Band minimum with Rashba spin–orbit coupling and a Zeeman term, in an oblique lattice with plane group p1

A spin-½ particle in the infinite plane has H = p² + p₁σy − p₂σx + 0.4 σz + V, where p₁ and p₂ are the components of −i∇ along ∇x and across it (on the side of ∇y), and

V = 0.2 C₁ + 0.3 C₂ + 0.1 C₃
C₁ = sin x
C₂ = sin y
C₃ = sin(x − y)

The coordinates are the phases bᵢ·r of the cell's reciprocal basis, so ∇² = ∂x² + 0.5∂x∂y + 2∂y², with energies in units of ħ²b₁²/2m. Reciprocal vectors G = (h, j) have integer entries, and |G|² = h² + 0.5hj + 2j². Bound its least energy E₁ over all Bloch vectors. Γ is the point k = 0.

Bounds are rounded outwards (lower ones down, upper ones up), and squared distances are rounded up. Percentages come from the printed numbers.

Term by term V ≥ −(0.2×1 + 0.3×1 + 0.1×1) = −0.6, and subdividing the cell proves V ≥ v = −0.536. First bound E₀, the least energy of p² + V, whose eigenfunction is positive and so fully symmetric.

function | t = p² | mean square
f₁ = 1 | 0 | 1
f₂ = cos x | 1 | 1/2
f₃ = sin x | 1 | 1/2
f₄ = sin y | 2 | 1/2
f₅ = cos(x − y) | 2.5 | 1/2
f₆ = sin(x − y) | 2.5 | 1/2
f₇ = cos(x + y) | 3.5 | 1/2
f₈ = cos(x − 2y) | 8 | 1/2
f₉ = cos 2y | 8 | 1/2

C₁f₁ = f₃
C₂f₁ = f₄
C₃f₁ = f₆
Vf₁ = 0.2 f₃ + 0.3 f₄ + 0.1 f₆
C₁f₄ = (1/2) f₅ − (1/2) f₇
C₂f₄ = (1/2) f₁ − (1/2) f₉
C₃f₄ = −(1/2) f₂ + (1/2) f₈
Vf₄ = 0.15 f₁ − 0.05 f₂ + 0.1 f₅ − 0.1 f₇ + 0.05 f₈ − 0.15 f₉

Orthogonal to f₁ and f₄, p² + V ≥ t + v ≥ 1 − 0.536 = 0.464. So E = −0.063 is a lower bound if the Schur complement of p² + V − E on f₁ and f₄ is nonnegative. Each other function lowers that by at most the product of its couplings over t + v − E, which leaves [[a, b], [b, c]], with
a = 0.063 − 0.02/0.527 − 0.005/2.027 ≥ 0.0225
c = 1.0315 − 0.00125/0.527 − 0.005/2.027 − 0.005/3.027 − 0.0125/7.527 ≥ 1.0233
b = 0.15
As a > 0 and ac ≥ b², E₀ ≥ −0.063. From above, f₁ + u f₄ has energy (0.3 u + u²)/(1 + 0.5 u²), and u = −0.15 gives E₀ ≤ −0.022. More functions give −0.0441 ≤ E₀ ≤ −0.0440.

Without V the least energy is min [p² − √(p² + 0.16)] = −0.41, so E₁ ≥ −0.946. Multiplying the minimizing spinor plane wave by that eigenfunction gives E₁ ≤ E₀ − 0.41 ≤ −0.454. Completing squares, H = (p₁ + 0.5σy)² + (p₂ − 0.5σx)² − 0.5 + 0.4σz + V. A gauge field, even a matrix one, can't bring the kinetic energy below that of the spinor's modulus, so this diamagnetic inequality gives E₁ ≥ E₀ − 0.5 − 0.4 ≥ −0.945. Or give a share s of p² to the spin terms and the rest to V, and add the two parts' least energies. These rows include the best of s = 0.1, 0.2, …, 0.9:

s | spin part ≥ | lattice part ≥ | E₁ ≥
0.5 | −0.580 | −0.086 | −0.666
0.7 | −0.470 | −0.134 | −0.604
0.9 | −0.422 | −0.268 | −0.690

The zone is a polygon with corners (19/31, −14/31), (12/31, 14/31), (12/31, −17/31), (−12/31, 17/31), (−12/31, −14/31) and (−19/31, 14/31). Keep 78 spinor waves, and use H ≥ p² − |p| − 0.936 on the rest, with |p| ≥ |G| − max |k|, in a Schur complement at energy 0.7, to get a lower matrix. Cut the domain into cells, and let μ be the lower matrix's least eigenvalue at k, which is at most the lowest band there. For any point c, μ − |k − c|² is concave in k, so its least value at the corners bounds the whole cell. With rounded entries, eight triangles give E₁ ≥ −0.823:

corners | μ there | c | squared distance to c | least difference
(0, 0), (−12/31, −14/31), (−19/31, 14/31) | −0.478, −0.427, −0.418 | (−0.5, 0) | 0.250, 0.396, 0.396 | −0.823
(0, 0), (−12/31, 17/31), (−19/31, 14/31) | −0.478, −0.427, −0.418 | (−0.22, 0.24) | 0.138, 0.193, 0.203 | −0.621
(7/62, 3/62), (−12/31, 17/31), (0, 0) | −0.482, −0.427, −0.478 | (−0.16, 0.26) | 0.136, 0.186, 0.140 | −0.618
(7/62, 3/62), (12/31, 14/31), (−12/31, 17/31) | −0.482, −0.418, −0.427 | (−0.01, 0.32) | 0.146, 0.219, 0.204 | −0.637
(19/31, −14/31), (−12/31, −14/31), (0, 0) | −0.427, −0.427, −0.478 | (0.08, −0.34) | 0.280, 0.270, 0.224 | −0.707
(19/31, −14/31), (7/62, 3/62), (0, 0) | −0.427, −0.482, −0.478 | (0.3, −0.2) | 0.186, 0.136, 0.140 | −0.618
(19/31, −14/31), (12/31, −17/31), (−12/31, −14/31) | −0.427, −0.418, −0.427 | (0.11, −0.45) | 0.253, 0.083, 0.248 | −0.680
(19/31, −14/31), (12/31, 14/31), (7/62, 3/62) | −0.427, −0.418, −0.482 | (0.5, 0) | 0.396, 0.396, 0.146 | −0.823

Ritz's value at about (−0.487, −0.030), found by the bisection below, gives E₁ ≤ −0.500711. The slack is the distance to the best upper bound, as a share of E₀ − E₁ ≈ 0.457. Now bisect the worst cell repeatedly, each half keeping its parent's bound if that is better. Here the corner values and distances aren't rounded.

method | E₁ ≥ | slack | time
diamagnetic | −0.945 | 97% | –
sharing, s = 0.7 | −0.604 | 23% | –
four triangles | −1.068 | 124% | 23 ms
eight triangles | −0.818 | 69% | 59 ms
30 triangles | −0.563 | 14% | 0.3 s
120 triangles | −0.5039 | 0.70% | 1.1 s
500 triangles | −0.500713 | 0.00044% | 4.5 s

So −0.500713 ≤ E₁ ≤ −0.500711. At Γ the band is at least −0.478, so the minimum isn't there. The spin terms gain between 1.11 and 1.12 times what they do without V. At other couplings:

spin–orbit terms times | E₀ − E₁ | without V | a near-best k
0.5 | [0.405, 0.406] | 0.400 | (0, 0)
1 | [0.456, 0.457] | 0.410 | (−0.49, −0.03)
1.5 | [0.753, 0.754] | 0.634 | (0.57, −0.45)